An expectation value from energy bounds for a well with an algebraic tail in three dimensions

(a) A particle in three dimensions has H = −∇² + V with V = −20/(1 + r²) + 2/(1 + r²)² (ħ²/2m = 1). E₀ is its lowest energy. Enclose ⟨1/(r² + 1)⟩₀, the average in the eigenstate of energy E₀.
(b) As in (a), with V = −20/(1 + r²) + 6/(1 + r²)².

Bounds are rounded outwards (lower ones down, upper ones up). Gaps and percentages come from the rounded numbers as printed.

(a) The ground state has no node, so work among radial states. Here ∇²ψ = ψ″ + 2ψ′/r, with weight r². Put y = 1/(1 + r²) ∈ (0, 1], so that y′ = −2ry², r² = 1/y − 1 and V = 2y² − 20y.

If H + λO ≥ e, then E₀ + λ⟨O⟩₀ ≥ e. With an upper bound on E₀, each sign of λ bounds ⟨O⟩₀ from one side. Here O = y. Take ψ = (1 − 7y/10)φ with φ = y³, so that ψ′/φ = r(28y²/5 − 6y). Averaging over the normalized φ², ⟨yⁿ⁺¹⟩/⟨yⁿ⟩ = (2n + 9)/(2(n + 6)), so ⟨y⟩ = 3/4, ⟨y²⟩ = 33/56, ⟨y³⟩ = 429/896 and ⟨y⁴⟩ = 715/1792. Then
  norm = ⟨1 − 7y/5 + 49y²/100⟩ = 1 − 21/20 + 231/800 = 191/800
  kinetic = ⟨36y − 516y²/5 + 2464y³/25 − 784y⁴/25⟩ = 27 − 4257/70 + 4719/100 − 1001/80 = 2417/2800
  potential = ⟨−20y + 30y² − 63y³/5 + 49y⁴/50⟩ = −15 + 495/28 − 3861/640 + 1001/2560 = −53101/17920
and E₀ ≤ (2417/2800 − 53101/17920)/(191/800) < −8.795. That decimal is used below.

For real W(r), integrating ‖ψ′ + Wψ‖² by parts gives H = A†A + U, with A = d/dr + W and U = V + div W − W², where div W = W′ + 2W/r. As A†A ≥ 0, H ≥ inf U, and a number lies under U if the difference can be written with no negative term.

With λ = 3, V becomes 2y² − 17y. For W = r(13y/2 − 41y²/6 + 19y³/6),
  div W = 13y/2 + 119y²/6 − 221y³/6 + 19y⁴ and W² = 169y/4 − 1573y²/12 + 6361y³/36 − 4721y⁴/36 + 1919y⁵/36 − 361y⁶/36
  U = −211y/4 + 1835y²/12 − 7687y³/36 + 5405y⁴/36 − 1919y⁵/36 + 361y⁶/36
  U + 701/100 = (y − 4/5)²[(y − 2/5)²[(361/36)(y − 277/190)² + 26153/1200] + 16(y − 1/2)² + 197/22500 + 221y/4500] + (377/12500 − 997y/37500) ≥ 0
so H + 3O ≥ −701/100 = −7.01. Hence ⟨O⟩₀ ≥ (−701/100 + 8.795)/3 = 119/200 = 0.595.

With λ = −7, V becomes 2y² − 27y. For W = r(13y/2 − 11y²/4),
  div W = 13y/2 + 63y²/4 − 11y³ and W² = 169y/4 − 78y² + 693y³/16 − 121y⁴/16
  U = −251y/4 + 383y²/4 − 869y³/16 + 121y⁴/16
  U + 279/20 = (y − 3/5)²[(1 − y)(1507/40 − 121y/16) + 427/400] + 27/10000 + 53y/2000 ≥ 0
so H − 7O ≥ −279/20 = −13.95. Hence ⟨O⟩₀ ≤ (−279/20 + 8.795)/(−7) = 1031/1400 < 0.737.

So 0.595 ≤ ⟨1/(r² + 1)⟩₀ ≤ 0.737, a gap of 78% of the observable's standard deviation (0.183). Numerically (uncertified) ⟨1/(r² + 1)⟩₀ ≈ 0.6566. On the same scale the lower bound misses it by 34%, and the upper by 44%.

(b) Put y = 1/(1 + r²) ∈ (0, 1], so that y′ = −2ry², r² = 1/y − 1 and V = 6y² − 20y.

Take ψ = (1 − 2y/3)φ with φ = y^(5/2), so that ψ′/φ = r(14y²/3 − 5y). Averaging over the normalized φ², ⟨yⁿ⁺¹⟩/⟨yⁿ⟩ = (2n + 7)/(2(n + 5)), so ⟨y⟩ = 7/10, ⟨y²⟩ = 21/40, ⟨y³⟩ = 33/80 and ⟨y⁴⟩ = 429/1280. Then
  norm = ⟨1 − 4y/3 + 4y²/9⟩ = 1 − 14/15 + 7/30 = 3/10
  kinetic = ⟨25y − 215y²/3 + 616y³/9 − 196y⁴/9⟩ = 35/2 − 301/8 + 847/30 − 7007/960 = 259/320
  potential = ⟨−20y + 98y²/3 − 152y³/9 + 8y⁴/3⟩ = −14 + 343/20 − 209/30 + 143/160 = −1403/480
and E₀ ≤ (259/320 − 1403/480)/(3/10) = −2029/288 < −7.045. That decimal is used below.

With λ = 6, V becomes 6y² − 14y. For W = r(5y − 27y²/4 + 7y³/2),
  div W = 5y + 67y²/4 − 75y³/2 + 21y⁴ and W² = 25y − 185y²/2 + 2369y³/16 − 2045y⁴/16 + 119y⁵/2 − 49y⁶/4
  U = −34y + 461y²/4 − 2969y³/16 + 2381y⁴/16 − 119y⁵/2 + 49y⁶/4
  U + 7847/2048 = (y − 3/4)²[(49/4)(y² − 47y/28 + 1/2)² + (1071/32)(y − 9/28)² + 501/3584] + (349/1024)(y − 1/2)² ≥ 0
so H + 6O ≥ −7847/2048 > −3.832. Hence ⟨O⟩₀ ≥ (−7847/2048 + 7.045)/6 > 0.535.

With λ = −6, V becomes 6y² − 26y. For W = r(11y/2 − 5y²/2),
  div W = 11y/2 + 27y²/2 − 10y³ and W² = 121y/4 − 231y²/4 + 135y³/4 − 25y⁴/4
  U = −203y/4 + 309y²/4 − 175y³/4 + 25y⁴/4
  U + 113/10 = (y − 3/5)²[(1 − y)(30 − 25y/4) + 11/8] + (1/8)(y − 1/5)² ≥ 0
so H − 6O ≥ −113/10 = −11.3. Hence ⟨O⟩₀ ≤ (−113/10 + 7.045)/(−6) = 851/1200 < 0.710.

So 0.535 ≤ ⟨1/(r² + 1)⟩₀ ≤ 0.710, a gap of 91% of the observable's standard deviation (0.193). Numerically (uncertified) ⟨1/(r² + 1)⟩₀ ≈ 0.6086. On the same scale the lower bound misses it by 38%, and the upper by 53%.